Moment hierarchy for a Kitaev-type model in a field on a bond-depleted hyperkagome lattice, K = (−1, −1, −1), h = 0.1

Spins 1/2 with Pauli matrices σ = (X, Y, Z) sit on an infinite hyperkagome lattice with 1/4 of its bonds removed. Its 3D cell has six sites (A1 to A3, B1 to B3), and B3(−1,0,0) is B3 shifted by (−1,0,0) cells. Each cell's nine bonds form three symmetry classes:
class 1, K₁ = −1: x-bond A1–B2; y-bond A3–B1; z-bond A2–B3 (making dimers)
class 2, K₂ = −1: x-bond B1–B3(−1,0,0); y-bond B2–B3(0,1,0); z-bond B1–B2(0,0,1) (making chains)
class 3, K₃ = −1: x-bond A2–A3; y-bond A1–A2; z-bond A1–A3 (making triangles)
H = Σ K σᵞᵢσᵞⱼ − h Σ (Xᵢ + Yᵢ + Zᵢ) counts each bond once, with h = 0.1. Here γ is the bond's own axis. Bound the ground-state energy per site, e.

Bounds and proved ranges are rounded outwards (lower ends down, upper ends up), and the levels in the term-by-term sum down. Gaps and percentages come from the printed numbers.

Let k₁, k₂, k₃ be the means of ⟨σᵞσᵞ⟩ over each class and m(A), m(B) those of ⟨X + Y + Z⟩ over each letter's sites. Then e = −0.5 k₁ − 0.5 k₂ − 0.5 k₃ − 0.05 m(A) − 0.05 m(B). A symmetry that permutes the bonds' axes permutes X, Y and Z with them, by a rotation that includes time reversal if the permutation is odd. One bond is diagonal in Bell states, with levels 1, 1, −1, −1. X + Y + Z is ±√3. Term by term, e ≥ −(3/2) × 1 − 0.1733 = −1.6733.

Any state bounds e from above. These repeat a unit along the given cell vectors, perhaps with commuting or disjoint gates on top, so that interval arithmetic can evaluate them on the infinite lattice.
optimized unit | repeated by | e ≤
six unentangled spins | (1,0,0) (0,1,0) (0,0,1) | −0.6732
six spins with 9 commuting gates exp(−iθSᶻSᶻ), one a bond, in local axes | (1,0,0) (0,1,0) (0,0,1) | −0.8320
one 15-site and one 9-site cluster | (1,2,0) (1,1,2) (1,0,0) | −0.8346
one 15-site and one 9-site cluster joined by four 4-site, two 3-site and one 2-site gate | (1,2,0) (1,1,2) (1,0,0) | −0.8598

The matrix ⟨P†Q⟩ over any list of operators is positive semidefinite in every state. A ground state averaged over symmetries keeps its energy, so entries can be equated under translations and 3 point operations. Optimizing over the remaining entries, or moments, is a semidefinite program, whose dual certificate is verified in interval arithmetic. Lists are centred on A1 and B1, with 1 included, and reach is the sum of an operator's sites' distances from the centre, in bonds. For example, with A1, B2, A2, A3 as sites 0 to 3, the matrix's real part includes
P \ Q | X₀ | X₁ | iY₀ | iY₀Z₃ | iZ₀Y₂
X₀ | 1 | k₁ | −⟨Z₀⟩ | −k₃ | k₃
X₁ | k₁ | 1 | 0 | 0 | 0
iY₀ | −⟨Z₀⟩ | 0 | 1 | ⟨Z₃⟩ | 0
iY₀Z₃ | −k₃ | 0 | ⟨Z₃⟩ | 1 | 0
iZ₀Y₂ | k₃ | 0 | 0 | 0 | 1

rung | operators added (how many at each centre) | moments | e ≥ | relative gap to −0.8598 | uncertified k₁, k₂, k₃, m(A), m(B) | seconds
1 | X, Y, Z to reach 1 (12+12); H's own bond strings to reach 1 (3+3) | 117 | −0.9341 | 8.6% | 0.55, 0.55, 0.55, 1.08, 1.08 | <0.1
2 | X, Y, Z to reach 2 (24+30); H's own bond strings to reach 3 (8+9) | 529 | −0.9341 | 8.6% | 0.55, 0.55, 0.55, 1.08, 1.08 | 0.2
3 | other Pauli strings on bonds to reach 2 (32+24) | 1380 | −0.9113 | 6.0% | 0.57, 0.54, 0.53, 0.93, 0.91 | 1
4 | H's own bond strings to reach 4 (8+10); three-spin products to reach 2 (81+81) | 3248 | −0.8983 | 4.5% | 0.57, 0.53, 0.49, 1.10, 0.96 | 14
Three-spin products live on connected triples.

Starting from rung 3's −0.9113, each group of operators is either dropped or extended by one shell, and the extensions' gains were used to choose rung 4:
operators | e ≥ if dropped | next reach (how many) | moments | e ≥ if extended
X, Y, Z | −0.9302 | 3 (48+60) | 3054 | −0.9103
H's own bond strings | −0.9190 | 4 (8+10) | 1412 | −0.9113
other Pauli strings on bonds | −0.9341 | not run | – | –
three-spin products | absent | 2 (81+81) | 3141 | −0.8983
Dropping other Pauli strings on bonds costs most, 0.0228 or 44% of that rung's gap. Of the extensions that were run, that of three-spin products gains most, 0.013 or 25% of that rung's gap.

Rung 4 raises the −1.6733 found by hand to −0.8983, with a separate certificate that isn't printed. So −0.8983 ≤ e ≤ −0.8598, which is 0.1866 to 0.2251 below the unentangled state's −0.6732. Diagonalizing 12 sites with periods (1,1,0) (1,0,1) (0,1,1) gives an uncertified −0.8681. Minimizing and maximizing a mean under rung 3 and e ≤ −0.8598 bounds it too.
symmetry-averaged mean | rung 4, uncertified | best trial state | proved range
k₁ | 0.572 | 0.515 | 0.279 to 0.819
k₂ | 0.529 | 0.472 | 0.319 to 0.662
k₃ | 0.490 | 0.464 | not run
m(A) | 1.096 | 1.337 | not run
m(B) | 0.957 | 1.358 | −0.346 to 1.581

At other values of h, rung 3 and a state with commuting gates, its repeating unit and angles chosen afresh for each row, give these bounds, beside some of the rung's uncertified means:
h | e ≥ | e ≤ | relative gap | m(A) | m(B)
0.3 | −1.1678 | −1.1418 | 2.3% | 1.49 | 1.45
0.5 | −1.4766 | −1.4647 | 0.81% | 1.60 | 1.59
0.9 | −2.1334 | −2.1296 | 0.18% | 1.68 | 1.67